A wire network of five cells at flux 2/5 per square

· 1 1 ·
2 2 1 3
2 2 · ·
4 4 5 ·

Equal digits mark the unit squares of one cell, and thin wires follow the cells' outlines. With f = 2/5 flux quanta per square, bound the lowest eigenvalue λ of (−i d/ds − a)², where a is the vector potential along a wire and junctions are Kirchhoff. In a superconductor, λ sets the Little–Parks shift of Tc.

Bounds are rounded outwards (lower ones down, upper ones up). Percentages come from the printed bounds.

From the picture's lower left corner, the junctions are at A(1, 3), B(3, 3), C(2, 2), D(3, 2), E(0, 1), F(2, 1), G(2, 0). A ring of length P whose flux is δ from an integer costs at least (2πδ/P)². Share out each wire's kinetic energy among rings:

cells enclosed | wires | P | flux | level | share | share×level ≥
2 | AC AE CF EF | 8 | 8/5 | π²/100 | 3/10 | 0.0296
3 | BD BD′ | 4 | 2/5 | π²/25 | 1/10 | 0.0394
4 | EF EG FG | 6 | 4/5 | π²/225 | 2/5 | 0.0175
5 | FG FG′ | 4 | 2/5 | π²/25 | 1/10 | 0.0394
1, 3 | AB AC BD′ CD | 10 | 8/5 | 4π²/625 | 1/2 | 0.0315
2, 4 | AC AE CF EG FG | 10 | 12/5 | 4π²/625 | 1/5 | 0.0126
4, 5 | EF EG FG′ | 8 | 6/5 | π²/400 | 1/10 | 0.0024
1, 2, 3 | AB AE BD′ CD CF EF | 14 | 16/5 | π²/1225 | 1/10 | 0.0008
1, 2, 4 | AB AE BD CD CF EG FG | 14 | 18/5 | 4π²/1225 | 3/10 | 0.0096

No wire's shares may exceed 1 in all, and each wire collects share×level from every ring through it. The phase θ is for later.

wire | cells beside it | ℓ | θ = 2πf∫x dy | share used | cost per probability
AB | 1 | 4 | −8π/5 | 9/10 | 0.0315 + 0.0008 + 0.0096 = 0.0419
AC | 1, 2 | 2 | −8π/5 | 1 | 0.0296 + 0.0315 + 0.0126 = 0.0737
AE | 2 | 3 | 0 | 9/10 | 0.0296 + 0.0126 + 0.0008 + 0.0096 = 0.0526
BD | 1, 3 | 1 | −12π/5 | 2/5 | 0.0394 + 0.0096 = 0.0490
BD′ | 3 | 3 | −16π/5 | 7/10 | 0.0394 + 0.0315 + 0.0008 = 0.0717
CD | 1 | 1 | 0 | 9/10 | 0.0315 + 0.0008 + 0.0096 = 0.0419
CF | 2 | 1 | −8π/5 | 9/10 | 0.0296 + 0.0126 + 0.0008 + 0.0096 = 0.0526
EF | 2, 4 | 2 | 0 | 9/10 | 0.0296 + 0.0175 + 0.0024 + 0.0008 = 0.0503
EG | 4 | 3 | 0 | 1 | 0.0175 + 0.0126 + 0.0024 + 0.0096 = 0.0421
FG | 4, 5 | 1 | −8π/5 | 1 | 0.0175 + 0.0394 + 0.0126 + 0.0096 = 0.0791
FG′ | 5 | 3 | −12π/5 | 1/5 | 0.0394 + 0.0024 = 0.0418

The cheapest wire bounds the whole, so λ ≥ 0.0418, set by FG′. From above, London's trial state has constant modulus. If its phase winds (1, 2, 0, 1, 0) times around the cells, its loop currents 2πj obey Kirchhoff's equations, with lengths as resistances and winding − flux as the source:

8j₁ − 2j₂ − j₃ = 1 − 6/5
−2j₁ + 8j₂ − 2j₄ = 2 − 8/5
−j₁ + 4j₃ = −2/5
−2j₂ + 6j₄ − j₅ = 1 − 4/5
−j₄ + 4j₅ = −2/5

Thus j ≈ (−0.0251, 0.0526, −0.1063, 0.0357, −0.0911), and Σj×(right side) ≈ 0.1122. Times 4π², over the total length 24, this gives λ ≤ 0.1846. The windings (1, 1, 0, 1, 0) give the next-lowest value, 0.2537.

Solving on each wire gives an exact count. The levels below k² number Σ⌊kℓ/π⌋ plus the negative pivots of the Hermitian matrix with diagonal Σ cot kℓ and off-diagonals −Σexp(iθ)/sin kℓ.

Here every kℓ is below π, so only the pivots count.

k | pivots, A to G | count
0.3593 | 1.81, 2.77, 4.94, 2.66, 0.805, 2.59, 0.015 | 0
0.3594 | 1.81, 2.77, 4.94, 2.66, 0.802, 2.58, −0.0016 | 1

The count gives 0.129096 ≤ λ ≤ 0.129169. The rings reach 32% of that upper bound, and London's exceeds it by 43%.

The three methods at this and other fields:

flux f | rings' bound, best shares | λ | London's bound | windings
1/16 | 0.0236 | 0.0452 to 0.0453 | 0.0476 | (0, 0, 0, 0, 0)
1/8 | 0.0503 | 0.0845 to 0.0846 | 0.0920 | (0, 1, 0, 0, 0)
3/16 | 0.0439 | 0.112 to 0.113 | 0.123 | (1, 1, 0, 0, 0)
1/4 | 0.0385 | 0.0875 to 0.0876 | 0.124 | (1, 1, 0, 1, 0)
3/8 | 0.0577 | 0.131 to 0.132 | 0.193 | (1, 2, 0, 1, 0)
2/5 | 0.0442 | 0.129096 to 0.129169 | 0.185 | (1, 2, 0, 1, 0)
1/2 | 0.0685 | 0.101 to 0.102 | 0.241 | (2, 2, 0, 1, 0)